A correlation in the repulsive lattice gas on a three-dimensional net with coordination 5

The infinite net has sites A and B in each cell (x,y,z). The bonds are A–B, A–B(1,0,0), A–B(0,−1,0), A–B(0,0,−1), A–B(1,−1,0) and their translates, where a bare letter means cell 0. Each site holds n = 0 or 1 particles. The Boltzmann weight has a factor (2/5)^(nᵢnⱼ) for each bond and 2^nᵢ for each site. Bound ⟨nᵢnⱼ⟩ on sites A and B(0,0,−1), averaged over the lattice's symmetries, in any periodic Gibbs state.

Bounds are rounded outwards (lower ones down, upper ones up), and the gaps between them come from the printed numbers.

Averaging over lattice symmetries keeps a state Gibbs. In a Gibbs state any finite set of free sites has Boltzmann probabilities given its boundary (the Dobrushin–Lanford–Ruelle equations), but the boundary's distribution is unknown. So any quantity's average lies between its least and greatest conditional mean, and terms that average to zero by symmetry may be added to it first. The tables give these conditional means, with one boundary state for each distinct row of means, and in each ⟨X⟩ is the wanted average.

Let site 0 = A be free, with the boundary 1 = B, 2 = B(1,0,0), 3 = B(0,−1,0), 4 = B(0,0,−1), 5 = B(1,−1,0). Take X = n₀n₄, Y = (n₁ + n₂ + n₃ + n₅)/4, V = n₄ and W = n₀. By symmetry ⟨Y⟩ = ⟨V⟩ and ⟨W⟩ = ⟨Y⟩.
boundary | odds 0:1 | X | Y | V | W | X + (5/39)(Y − V) + (1/79)(W − Y) | X + (7/18)(Y − V) + (6/25)(W − Y)
00000 | 1:2 | 0 | 0 | 0 | 2/3 | 0.008 | 0.160
00001 | 5:4 | 0 | 1/4 | 0 | 4/9 | 0.035 | 0.144
00010 | 5:4 | 4/9 | 0 | 1 | 4/9 | 0.322 | 73/450
00011 | 25:8 | 8/33 | 1/4 | 1 | 8/33 | 0.146 | −0.051
00101 | 25:8 | 0 | 1/2 | 0 | 8/33 | 0.061 | 0.133
00111 | 125:16 | 16/141 | 1/2 | 1 | 16/141 | 0.044 | −0.174
01101 | 125:16 | 0 | 3/4 | 0 | 16/141 | 0.088 | 0.139
01111 | 625:32 | 32/657 | 3/4 | 1 | 32/657 | 0.008 | −0.217
11101 | 625:32 | 0 | 1 | 0 | 32/657 | 0.116 | 0.161
11111 | 3125:64 | 64/3189 | 1 | 1 | 64/3189 | 0.00766 | −0.215
X + (5/39)(Y − V) + (1/79)(W − Y) is least at 11111, so ⟨X⟩ ≥ 0.0076. X + (7/18)(Y − V) + (6/25)(W − Y) is greatest at 00010, so ⟨X⟩ ≤ 73/450.

Let sites 0 = B(0,0,−1) and 1 = A be free, with the boundary 2 = A(0,0,−1), 3 = A(−1,0,−1), 4 = A(0,1,−1), 5 = A(−1,1,−1), 6 = B, 7 = B(1,0,0), 8 = B(0,−1,0), 9 = B(1,−1,0). Take X = n₀n₁, Y = (n₀ + n₁)/2 and V = (n₂ + n₃ + n₄ + n₅ + n₆ + n₇ + n₈ + n₉)/8. By symmetry ⟨Y⟩ = ⟨V⟩.
boundary | odds 00:01:10:11 | X | Y | V | X − (1/4)(Y − V) | X − (4/25)(Y − V)
00000000 | 5:10:10:8 | 8/33 | 6/11 | 0 | 0.106 | 128/825
00000001 | 25:20:50:16 | 16/111 | 17/37 | 1/8 | 0.061 | 0.091
00000011 | 125:40:250:32 | 32/447 | 59/149 | 1/4 | 251/7152 | 0.048
00000111 | 625:80:1250:64 | 64/2019 | 243/673 | 3/8 | 0.0352 | 0.034
00001111 | 3125:160:6250:128 | 0.013 | 0.345 | 1/2 | 0.052 | 0.038
00010001 | 125:100:100:32 | 32/357 | 44/119 | 1/4 | 0.060 | 0.070
00010011 | 625:200:500:64 | 64/1389 | 138/463 | 3/8 | 0.065 | 0.058
00010111 | 3125:400:2500:128 | 0.021 | 0.256 | 1/2 | 0.082 | 0.060
00011111 | 15625:800:12500:256 | 0.009 | 0.237 | 5/8 | 0.106 | 0.071
00110011 | 3125:1000:1000:128 | 0.0244 | 0.2147 | 1/2 | 0.096 | 0.070
00110111 | 15625:2000:5000:256 | 0.011 | 0.164 | 5/8 | 0.126 | 0.085
00111111 | 78125:4000:25000:512 | 0.0048 | 0.1395 | 3/4 | 0.157 | 0.102
01110111 | 78125:10000:10000:512 | 0.005 | 0.107 | 3/4 | 0.166 | 0.108
01111111 | 390625:20000:50000:1024 | 0.002 | 0.078 | 7/8 | 0.201 | 0.130
11111111 | 1953125:100000:100000:2048 | 0.001 | 0.047 | 1 | 0.239 | 0.153
X − (1/4)(Y − V) is least at 00000011, so ⟨X⟩ ≥ 251/7152. X − (4/25)(Y − V) is greatest at 00000000, so ⟨X⟩ ≤ 128/825.

Using every such identity gives a linear program for the boundary states' probabilities. Each row below adds one set of free sites, which replaces any that it contains. Gaps are relative to |⟨nᵢnⱼ⟩|, which is 0.0690 at the last row's midpoint.
region added | unknowns | ⟨nᵢnⱼ⟩ ≥ | ⟨nᵢnⱼ⟩ ≤ | gap | time
each single site | 12 | 0.008 | 0.162 | 223% | 0.01 s
B(0,0,−1), A | 34 | 0.035 | 0.155 | 174% | 0.01 s
B(0,−1,0), A | 122 | 0.045 | 0.105 | 87% | 0.04 s
A, B, A(0,1,0) | 578 | 0.047 | 0.096 | 71% | 0.3 s
A, B, A(0,0,1) | 1,696 | 0.053 | 0.085 | 46% | 5 s
A, B, B(1,0,0), A(0,1,0) | 1,722 | 0.053 | 0.085 | 46% | 4 s

In row 3, the range is [0.0009, 0.243] from one region and its own symmetries alone, [0.035, 0.155] with identities between single sites and [0.044, 0.108] with those between pairs. Using translations as the only lattice symmetry gives [0.043, 0.115]. The largest shifts, in total variation, that each neighbour alone can cause in a site's distribution sum to as much as 5×2/9 ≈ 1.11, so Dobrushin's criterion does not apply. With the weight (2/5)^(nᵢnⱼ) changed to w^(nᵢnⱼ), row 3 gives [0.005, 0.055] at w = 1/6, [0.013, 0.074] at w = 1/4, [0.127, 0.161] at w = 3/5 and [0.221, 0.234] at w = 3/4.